Squares of spin sums for a Heisenberg magnet on a graph of seven sites and eleven bonds

Site i has spin sᵢ and spin vector Sᵢ (ħ = 1). Enclose the lowest eigenvalue E₀ of
  (a) H = 2S₁·S₂ + 3S₁·S₃ + 3S₂·S₄ − S₂·S₅ + 2S₃·S₄ − S₃·S₅ − S₃·S₆ − S₄·S₅ + 3S₄·S₇ + 2S₅·S₆ + 2S₅·S₇, with all spins 5/2
  (b) H = S₁·S₂ + S₁·S₃ + S₂·S₄ + S₂·S₅ + S₃·S₄ + S₃·S₅ + S₃·S₆ + S₄·S₅ + S₄·S₇ + S₅·S₆ + S₅·S₇, with all spins 2

Bounds are rounded outwards (lower ones down, upper ones up). Percentages come from the rounded numbers as printed, and those for product states are rounded up.

(a) Each Sᵢ² is a number, so any diagonal may be added to the matrix of couplings. The diagonal (5, 4, 5, 9, 3, 3, 5) makes it positive semidefinite:
  2H + 5S₁² + 4S₂² + 5S₃² + 9S₄² + 3S₅² + 3S₆² + 5S₇² = (1/3)(−S₃ + 2S₅ + 3S₆)² + (1/5)(5S₁ + 2S₂ + 3S₃)² + (1/5)(3S₄ + 2S₅ + 5S₇)² + (1/195)(−15S₂ − 5S₃ − 33S₄ + 13S₅)² + (3/91)(2S₂ + 5S₃ + 7S₄)² + (67/35)(S₂ − S₃)².
So E₀ ≥ −[5·(35/4) + 4·(35/4) + 5·(35/4) + 9·(35/4) + 3·(35/4) + 3·(35/4) + 5·(35/4)]/2 = −595/4 = −148.75. Not every square can vanish:
  (S₂ − S₃)² ≥ 5. With A = S₂ and B = S₃ it equals −(A + B)² + 2A² + 2B², which is least when A + B, A and B have the spins 5, 5/2 and 5/2.
This adds [(67/35)·5]/2, and E₀ ≥ −4031/28 ≥ −143.9643.

For an upper bound, take coherent spins in a plane, with sites 1 to 7 at 0°, 180°, 180°, 0°, 0°, 180°, 180°. Each bond gives its coupling times sᵢsⱼ times a cosine. Leaving out any zeros, ⟨H⟩ = (25/2)·(−1) + (75/4)·(−1) + (75/4)·(−1) − (25/4)·(−1) + (25/2)·(−1) − (25/4)·(−1) − 25/4 − 25/4 + (75/4)·(−1) + (25/2)·(−1) + (25/2)·(−1) = −425/4 = −106.25. For classical vectors of lengths sᵢ the same identity gives H ≥ −425/4, so this is a classical ground state.

To do better, take the state with
  S₁ + S₄ + S₅ (spin 15/2) and S₂ + S₃ + S₆ + S₇ (spin 10) coupled to spin 5/2 up, with scalar product −165/2 and ⟨S₁ᶻ⟩ = ⟨S₄ᶻ⟩ = ⟨S₅ᶻ⟩ = −25/14, ⟨S₂ᶻ⟩ = ⟨S₃ᶻ⟩ = ⟨S₆ᶻ⟩ = ⟨S₇ᶻ⟩ = 55/28
In a group of sites at its largest spin p, Sᵢ acts as sᵢ/p times the group's spin, and an inner bond gives sᵢsⱼ. The moments follow from a rule: if spins p and q are coupled to total spin S with Sᶻ = S, the first has the mean z component [S(S+1) + p(p+1) − q(q+1)]/(2S + 2). This gives ⟨H⟩ = 2·(−55/8) + 3·(−55/8) + 3·(−55/8) + 55/8 + 2·(−55/8) + 55/8 − 25/4 − 25/4 + 3·(−55/8) + 2·(−55/8) + 2·(−55/8) = −925/8 = −115.625.

Hence −143.9643 ≤ E₀ ≤ −115.625, a gap of 25% of the trial energy's depth below the spectrum's mean (at 0).

(b) The diagonal (2, 3, 3, 2, 2, 1, 2) makes the couplings positive semidefinite:
  2H + 2S₁² + 3S₂² + 3S₃² + 2S₄² + 2S₅² + S₆² + 2S₇² = (S₃ + S₅ + S₆)² + (1/2)(2S₁ + S₂ + S₃)² + (1/2)(S₄ + S₅ + 2S₇)² + (1/2)(2S₂ + S₄ + S₅)² + (1/2)(S₂ − S₃)² + (S₃ + S₄)².
So E₀ ≥ −[2·6 + 3·6 + 3·6 + 2·6 + 2·6 + 6 + 2·6]/2 = −45. Also
  (2S₁ + S₂ + S₃)² ≥ 4. With A = S₁ and B = S₂ + S₃ it equals 2(A + B)² + 2A² − B², which is least when the spins are 1, 2 and 3.
  (S₄ + S₅ + 2S₇)² ≥ 4. With A = S₄ + S₅ and B = S₇ it equals 2(A + B)² − A² + 2B², which is least when the spins are 1, 3 and 2.
  (2S₂ + S₄ + S₅)² ≥ 4. With A = S₂ and B = S₄ + S₅ it equals 2(A + B)² + 2A² − B², which is least when the spins are 1, 2 and 3.
  (S₂ − S₃)² ≥ 4. With A = S₂ and B = S₃ it equals −(A + B)² + 2A² + 2B², which is least when the spins are 4, 2 and 2.
This adds [(1/2)·4 + (1/2)·4 + (1/2)·4 + (1/2)·4]/2, and E₀ ≥ −41.

For an upper bound, take coherent spins in a plane, with sites 1 to 7 at 0°, 210°, 180°, 0°, 60°, 300°, 210°. Then ⟨H⟩ = 4·(−√3/2) + 4·(−1) + 4·(−√3/2) + 4·(−√3/2) + 4·(−1) + 4·(−1/2) + 4·(−1/2) + 4·(1/2) + 4·(−√3/2) + 4·(−1/2) + 4·(−√3/2) = −12 − 10√3 ≤ −29.3205. For classical vectors the same identity gives H ≥ −30, so no product state is more than 2.4% deeper.

To do better, take the state with
  S₁ + S₄ + S₅ (spin 6) and S₂ + S₃ + S₇ (spin 6) coupled to spin 0, with scalar product −42
  S₆ᶻ = 2
A bond between separate factors of the state gives ⟨Sᵢᶻ⟩⟨Sⱼᶻ⟩. This gives ⟨H⟩ = −14/3 − 14/3 − 14/3 − 14/3 − 14/3 − 14/3 + 4 − 14/3 − 14/3 = −100/3 ≤ −33.3333.

Hence −41 ≤ E₀ ≤ −33.3333, a gap of 23% of the trial energy's depth below the spectrum's mean (at 0).